Driven two-photon Jaynes–Cummings model: bounds on ⟨σz⟩

A doublet (σz = ±1, σ₊ = σ₋† = |↑⟩⟨↓|) couples to an untruncated oscillator a. In units of a's quantum,
H = a†a + 0.5σz + 0.4(a²σ₊ + a†²σ₋) + 0.5(σ₊ + σ₋).
Enclose ⟨σz⟩ in the lowest of the states that H connects to |1,↓⟩ (one quantum).

Bounds are rounded outwards (lower ones down, upper ones up), and pivots are rounded down. Widths come from the printed numbers.

a²σ₊ annihilates |1,↓⟩, and σ₊ and a†²σ₋ alternately generate |1,↓⟩, |1,↑⟩, |3,↓⟩, |3,↑⟩, |5,↓⟩, …. In this chain d(n) = ⟨n|H|n⟩ and β(n) = ⟨n−1|H|n⟩², counting sites from 0.
|2j+1,↓⟩: d(2j) = (2j+1) − 0.5 = 2j + 0.5, β(2j) = 0.16(2j+1)(2j).
|2j+1,↑⟩: d(2j+1) = (2j+1) + 0.5 = 2j + 1.5, β(2j+1) = 0.25.
Thus d = 0.5, 1.5, 2.5, 3.5, 4.5, 5.5, 6.5, 7.5, … and β = 0, 0.25, 0.96, 0.25, 3.2, 0.25, 6.72, 0.25, ….

The lowest state is a trial state for H + εσz, whose lowest level therefore obeys E(ε) ≤ E(0) + ε⟨σz⟩. So E(0) is needed from above, and E(±ε) from below. The state ψ = (100, −58, 26, −5, 2) has Σψ² = 14069 and Σdψ² = 5000 + 5046 + 1690 + 87.5 + 18 = 11841.5, and the links subtract 2(5800√0.25 + 1508√0.96 + 130√0.25 + 10√3.2) ≥ 8920.8, so ⟨H⟩ ≤ (11841.5 − 8920.8)/14069 ≤ 0.2076. Its own value of σz, (−10000 + 3364 − 676 + 25 − 4)/14069 ≈ −0.518, is no bound.

For ε = 0.05, d(2j) = 2j + 0.45 and d(2j+1) = 2j + 1.55. For any weight q > 0, a link can lower the energy by at most qψ(n)² + (β/q)ψ(n−1)², by a completed square. So H ≥ diag R, with R(n) = d(n) − q(n) − β(n+1)/q(n+1) and q(0) = 0. The weights q(2j) = 0.8(2j+1) and q(2j+1) = 2 give, for n ≥ 1,
R(2j) = 2j + 0.45 − 0.8(2j+1) − 0.125 = 0.4j − 0.475,
R(2j+1) = 2j + 1.55 − 2 − 0.2(2j+2) = 1.6j − 0.85.
Beyond site 4, R(n) ≥ R(6) = 0.725 ≥ x = 0.1804, so there the pivots of H − x, eliminated inwards by p(n) = d(n) − x − β(n+1)/p(n+1), are at least q(n). From q(5) = 2, rounding down:
p(4): 4.2696 − 0.25/2 → 4.1446
p(3): 3.3696 − 3.2/4.1446 → 2.5975
p(2): 2.2696 − 0.25/2.5975 → 2.1733
p(1): 1.3696 − 0.96/2.1733 → 0.9278
p(0): 0.2696 − 0.25/0.9278 → 0.0001
All are positive, so E(0.05) ≥ 0.1804.

For ε = −0.05, d(2j) = 2j + 0.55 and d(2j+1) = 2j + 1.45. The same q gives R(2j) = 0.4j − 0.375 and R(2j+1) = 1.6j − 0.95. Beyond site 4, R(n) ≥ R(6) = 0.825 ≥ x = 0.2315, and from q(5) = 2:
p(4): 4.3185 − 0.25/2 → 4.1935
p(3): 3.2185 − 3.2/4.1935 → 2.4554
p(2): 2.3185 − 0.25/2.4554 → 2.2166
p(1): 1.2185 − 0.96/2.2166 → 0.7854
p(0): 0.3185 − 0.25/0.7854 → 0.0001
So E(−0.05) ≥ 0.2315.

Hence ⟨σz⟩ ≥ (0.1804 − 0.2076)/0.05 = −0.544 and ⟨σz⟩ ≤ (0.2076 − 0.2315)/0.05 = −0.478. With more digits in the energies:
last site kept | ε | lower | upper | width/range of σz
2 | ±0.1 | −0.63 | −0.39 | 0.12
2 | ±0.01 | −1.11 | 0.08 | 0.60
2 | ±0.001 | −6.4 | 5.4 | 5.9
4 | ±0.1 | −0.57 | −0.44 | 0.065
4 | ±0.01 | −0.523 | −0.502 | 0.011
4 | ±0.001 | −0.555 | −0.469 | 0.043
8 | ±0.1 | −0.57 | −0.44 | 0.065
8 | ±0.01 | −0.518 | −0.506 | 0.0060
8 | ±0.001 | −0.5128 | −0.5116 | 6.0e-4

The curvature −E″(0) ≈ 1.2 adds about 1.2|ε| to the width at small ε, while errors in the energies are divided by |ε|. From the row with last site 8 and ε = ±0.001, −0.5128 ≤ ⟨σz⟩ ≤ −0.5116.